Moment hierarchy for the transverse-field Ising ferromagnet on the rectangular lattice, J = (−1, −0.8), h = 2.5

Spins 1/2 with Pauli matrices X, Y, Z sit on the infinite rectangular lattice (a square lattice of coupled chains). Its 2D cell has one site (A), and A(1,0) is A shifted by (1,0) cells. Each cell's two bonds form two symmetry classes:
class 1, J₁ = −1: A–A(1,0) (making chains)
class 2, J₂ = −0.8: A–A(0,1) (making chains)
H = Σ J ZᵢZⱼ − h Σ Xᵢ counts each bond once, with h = 2.5. Bound the ground-state energy per site, e.

Bounds and proved ranges are rounded outwards (lower ends down, upper ends up). Gaps and percentages come from the printed numbers.

Let z₁, z₂ be the means of ⟨ZZ⟩ over each class and x that of ⟨X⟩ over the sites. Then e = −z₁ − 0.8 z₂ − 2.5 x. Squares give a first bound. Products are symmetrized, so that anticommuting strings cancel, and a string outside H is bounded by ±1.
Call A site 0 and A(1,0), A(−1,0), A(0,1), A(0,−1) sites 1 to 4, with T₁ = Z₀Z₁+Z₀Z₂, T₂ = Z₀Z₃+Z₀Z₄ and T₃ = X₀. For V = −1.23 + 0.2 T₁ + 0.16 T₂ + T₃,
  0 ≤ V² = 1.5129 − 0.492 T₁ − 0.3936 T₂ − 2.46 T₃ + 0.04 T₁² + 0.064 T₁T₂ + 0.4 T₁T₃ + 0.0256 T₂² + 0.32 T₂T₃ + T₃².
On average T₁ = 2z₁, T₂ = 2z₂, T₃ = x, T₁² ≤ 4, T₁T₂ ≤ 4, T₁T₃ = 0, T₂² ≤ 4, T₂T₃ = 0 and T₃² = 1, so −0.984 z₁ − 0.7872 z₂ − 2.46 x ≥ −3.0313.
Multiplying by 1.016 gives e ≥ −3.07981 + R, with the remainder R = −0.00026 z₁ − 0.00021 z₂ − 0.00064 x (rounded away from zero). Since z₁ ≤ 1, z₂ ≤ 1 and x ≤ 1, R ≥ −0.00111. So e ≥ −3.0810.

Any state bounds e from above. These repeat a unit along the given cell vectors, perhaps with commuting or disjoint gates on top, so that interval arithmetic can evaluate them on the infinite lattice.
optimized unit | repeated by | e ≤
one unentangled spin | (1,0) (0,1) | −2.6680
one spin with 2 commuting gates exp(−iθSᶻSᶻ), one a bond, in local axes | (1,0) (0,1) | −2.7047
one 16-site cluster | (4,0) (0,4) | −2.6969
one 16-site cluster joined by three 4-site gates | (4,0) (0,4) | −2.7098

The matrix ⟨P†Q⟩ over any list of operators is positive semidefinite in every state. A ground state averaged over symmetries keeps its energy, so entries can be equated under translations and 4 point operations, and many vanish or coincide by spin symmetries and time reversal. Optimizing over the remaining entries, or moments, is a semidefinite program, whose dual certificate is verified in interval arithmetic. The list is centred on A, with 1 included, and reach is the sum of an operator's sites' distances from the centre, in bonds. For example, with A, A(1,0), A(0,1), A(−1,0) as sites 0 to 3, the matrix's real part includes
P \ Q | Z₀ | Z₁ | Z₂ | Z₃ | iY₀
Z₀ | 1 | z₁ | z₂ | z₁ | x
Z₁ | z₁ | 1 | ⟨Z₁Z₂⟩ | ⟨Z₁Z₃⟩ | 0
Z₂ | z₂ | ⟨Z₁Z₂⟩ | 1 | ⟨Z₁Z₂⟩ | 0
Z₃ | z₁ | ⟨Z₁Z₃⟩ | ⟨Z₁Z₂⟩ | 1 | 0
iY₀ | x | 0 | 0 | 0 | 1

rung | operators added (how many) | moments | e ≥ | relative gap to −2.7098 | uncertified z₁, z₂, x | seconds
1 | X, Y, Z to reach 1 (15); H's own bond strings to reach 1 (4) | 20 | −2.8372 | 4.7% | 0.50, 0.49, 0.78 | <0.1
2 | X, Y, Z to reach 3 (75); H's own bond strings to reach 3 (16) | 128 | −2.7559 | 1.7% | 0.48, 0.46, 0.76 | <0.1
3 | other Pauli strings on bonds to reach 1 (32) | 245 | −2.7366 | 0.99% | 0.45, 0.43, 0.78 | 0.1
4 | products of spins two steps apart to reach 2 (126) | 730 | −2.7299 | 0.74% | 0.44, 0.42, 0.78 | 0.7
5 | three-spin products to reach 2 (162) | 1182 | −2.7280 | 0.67% | 0.43, 0.41, 0.79 | 3
6 | X, Y, Z to reach 5 (183); H's own bond strings to reach 7 (64); other Pauli strings on bonds to reach 3 (128); three-spin products to reach 3 (486) | 5949 | −2.7190 | 0.34% | 0.43, 0.41, 0.78 | 81
Three-spin products live on connected triples.

Starting from rung 5's −2.7280, each group of operators is either dropped or extended by one shell, and the extensions' gains were used to choose rung 6:
operators | e ≥ if dropped | next reach (how many) | moments | e ≥ if extended
X, Y, Z | −2.7383 | 4 (123) | 1989 | −2.7236
H's own bond strings | −2.7281 | 5 (36) | 1553 | −2.7278
other Pauli strings on bonds | −2.7289 | 3 (128) | 1890 | −2.7259
products of spins two steps apart | −2.7305 | not run | – | –
three-spin products | −2.7299 | 3 (486) | 2805 | −2.7246
Dropping X, Y, Z costs most, 0.0103 or 57% of that rung's gap. Of the extensions that were run, that of X, Y, Z gains most, 0.0044 or 24% of that rung's gap. Adding other Pauli strings on bonds gained 0.0193 at first, but only 0.0009 of that is lost by dropping them now.

Rung 6 raises the −3.0810 worked out above to −2.7190, with a separate certificate that isn't printed. So −2.7190 ≤ e ≤ −2.7098, which is 0.0418 to 0.0510 below the unentangled state's −2.6680. Quantum Monte Carlo on 900 sites at temperature 1/10 gives an uncertified −2.7124 ± 0.0008. Minimizing and maximizing a mean under rung 5 and e ≤ −2.7098 bounds it too.
symmetry-averaged mean | rung 6, uncertified | best trial state | proved range
z₁ | 0.431 | 0.445 | 0.269 to 0.580
z₂ | 0.413 | 0.430 | 0.242 to 0.571
x | 0.783 | 0.768 | 0.671 to 0.893
ZZ on A–A(1,1) (2 steps) | 0.367 | not run | 0.177 to 0.546
ZZ on A–A(2,0) (2 steps) | 0.357 | not run | 0.146 to 0.546
ZZ on A–A(2,1) (3 steps) | 0.345 | not run | 0.133 to 0.542
ZZ on A–A(1,2) (3 steps) | 0.342 | not run | not run
ZZ on A–A(2,2) (4 steps) | 0.337 | not run | not run

At other values of h, rung 5 and a state with commuting gates, its repeating unit and angles chosen afresh for each row, give these bounds, beside the rung's uncertified means:
h | e ≥ | e ≤ | relative gap | z₁ | z₂ | x | ZZ on A–A(1,1)
1 | −1.9402 | −1.9398 | 0.021% | 0.92 | 0.92 | 0.28 | 0.92
1.5 | −2.1199 | −2.1171 | 0.13% | 0.81 | 0.81 | 0.44 | 0.81
2 | −2.3800 | −2.3703 | 0.41% | 0.65 | 0.64 | 0.61 | 0.63
3 | −3.1579 | −3.1298 | 0.90% | 0.24 | 0.21 | 0.92 | 0.14
3.5 | −3.6274 | −3.6126 | 0.41% | 0.17 | 0.15 | 0.95 | 0.07
4.5 | −4.5951 | −4.5889 | 0.14% | 0.12 | 0.10 | 0.98 | 0.04